Intermediate Hamiltonians for the Gaussian-screened Coulomb potential in two dimensions

In the continuum in two dimensions, H = −½∇² + V(r) in atomic units, with V(r) = −e^(−0.005r²)/r. Bound the lowest level E with |m| = 1 and with |m| = 2, by splitting off a solvable Coulomb Hamiltonian H₀ and projecting the rest on N functions. Errors, in brackets, are relative to the binding energy.

Bounds are rounded outwards (lower ones down, upper ones up), and the Sturmians' κ and Z in the safe direction. Errors come from the printed numbers.

Write H = H₀ + W with W > 0. By Cauchy–Schwarz, W ≥ Σ|i⟩(B⁻¹)ᵢⱼ⟨j| for any N functions, where Bᵢⱼ = ⟨i|1/W|j⟩. Bazley takes H₀'s lowest eigenstates, so the levels are bounded below by those of an N×N matrix, but capped at the first level of H₀ that is left out. Ritz's upper bound uses ⟨i|W|j⟩ in place of B⁻¹. Integrals and eigenvalues are enclosed in interval arithmetic, and errors are measured from the middle of a validated node count's interval. The tables give that matrix's lowest eigenvalue, the cap, and the resulting bounds.

For |m| = 1, −0.20804619 < E < −0.20804618, and the next level is between −0.046422 and −0.046421. The base potential −1.05/r leaves W = 1.05/r − e^(−0.005r²)/r. H₀'s levels begin −0.245, −0.0882 and −0.045, and its first two reduced radial functions are r^(3/2) e^(−7r/10) and (1 − 7r/25)r^(3/2) e^(−21r/50). In the first, ⟨1/W⟩ ≈ 28.32245, whose inverse 0.0353077 replaces ⟨W⟩ ≈ 0.0370970. For N = 2, with normalized functions, B ≈ [[28.32245, −0.3279191], [−0.3279191, 24.22725]] and B⁻¹ ≈ [[0.0353132, 0.000477969], [0.000477969, 0.0412823]].
N | matrix's lowest | cap | lower | Ritz | lower, next level
1 | −0.20969 | −0.0882 | −0.2097 (0.79%) | −0.20790 (0.070%) | −0.0882 (90%)
2 | −0.20969 | −0.045 | −0.2097 (0.79%) | −0.20791 (0.065%) | −0.04692 (1.1%)
3 | −0.20968 | −49/1800 | −0.2097 (0.79%) | −0.20791 (0.065%) | −0.04692 (1.1%)
4 | −0.20968 | −441/24200 | −0.2097 (0.79%) | −0.20791 (0.065%) | −0.04690 (1.0%)
6 | −0.20967 | −0.0098 | −0.2097 (0.79%) | −0.20791 (0.065%) | −0.04688 (0.99%)

Bound Coulomb states are not complete, but the Sturmians Sₙ, which are r^(3/2) e^(−κr) times Laguerre polynomials orthonormal in the weight 1/r, are. With a base −Z/r, they make H₀ + ½κ² diagonal, with entries κ(n + 1.5) − Z for n = 0, 1, …. Projecting W on Sₙ/r then proves E ≥ −½κ² if that diagonal plus B⁻¹ is positive, and no omitted entry is negative. Any Z ≥ 1 keeps W positive, and Z is taken about as large as the omitted entries allow. The Ritz column uses its own κ, at which −½κ² is its result. For N = 1, κ = 0.645085 and Z = 1.61 give the entries −0.6423725 and 0.0027125, and B⁻¹ ≈ 0.64237289 lifts the first to 3.9×10⁻⁷. For N = 2, κ = 0.645055 and Z = 2.2 give the entries −1.2324175, −0.5873625 and 0.0576925. Then B ≈ [[0.810816097, 0.0235367275], [0.0235367275, 0.774927516]], and the sum [[0.001996145, −0.03749261], [−0.03749261, 0.7042195]] has determinant 2.8×10⁻⁸.
N | κ | Z | lower | Sturmian Ritz | time
1 | 0.645085 | 1.61 | −0.208068 (0.010%) | −0.2070 (0.50%) | 70 ms
2 | 0.645055 | 2.2 | −0.2080480 (0.00087%) | −0.208029 (0.0083%) | 0.2 s
From below, one Sturmian beats the best result with six bound states.

For |m| = 2, −0.0503543437 < E < −0.0503543436, and the next level is between −0.0008965 and −0.0008964. With the base −1.05/r, H₀'s levels begin −0.0882, −0.045 and −49/1800, and its first two reduced radial functions are r^(5/2) e^(−21r/50) and (1 − 3r/25)r^(5/2) e^(−3r/10). In the first, ⟨1/W⟩ ≈ 26.59817, whose inverse 0.0375966 replaces ⟨W⟩ ≈ 0.0382534. For N = 2, with normalized functions, B ≈ [[26.5982, 2.20883], [2.20883, 22.8839]] and B⁻¹ ≈ [[0.0379003, −0.00365827], [−0.00365827, 0.0440520]].
N | matrix's lowest | cap | lower | Ritz | lower, next level
1 | −0.050603 | −0.045 | −0.05061 (0.51%) | −0.04994 (0.82%) | −0.0450 (4920%)
2 | −0.050569 | −49/1800 | −0.05057 (0.43%) | −0.05018 (0.35%) | −0.0273 (2950%)
3 | −0.050535 | −441/24200 | −0.05054 (0.37%) | −0.05024 (0.23%) | −0.0183 (1940%)
4 | −0.050517 | −441/33800 | −0.05052 (0.33%) | −0.050273 (0.16%) | −0.0131 (1360%)
6 | −0.050501 | −441/57800 | −0.05051 (0.31%) | −0.050290 (0.13%) | −0.00763 (751%)

With Sturmians, the entries are κ(n + 2.5) − Z. For N = 1, κ = 0.3208 and Z = 1.12 give the entries −0.318 and 0.0028, and B⁻¹ ≈ 0.318142 lifts the first to 0.00014. For N = 2, κ = 0.31747 and Z = 1.42 give the entries −0.626325, −0.308855 and 0.008615. Then B ≈ [[1.528996994, 0.3567043393], [0.3567043393, 1.355991192]], and the sum [[0.070459935, −0.18329486], [−0.18329486, 0.47683010]] has determinant 4.1×10⁻⁷.
N | κ | Z | lower | Sturmian Ritz | time
1 | 0.3208 | 1.12 | −0.0515 (2.3%) | none found | 30 ms
2 | 0.31747 | 1.42 | −0.050394 (0.079%) | −0.0488 (3.1%) | 0.1 s
3 | 0.317359 | 1.74 | −0.0503584 (0.0081%) | −0.050292 (0.12%) | 0.3 s
4 | 0.3173515 | 2 | −0.0503560 (0.0033%) | −0.0503488 (0.011%) | 0.4 s
6 | 0.31734655 | 2.6 | −0.050354417 (0.00015%) | −0.0503531 (0.0025%) | 1 s
From below, two Sturmians beat the best result with six bound states.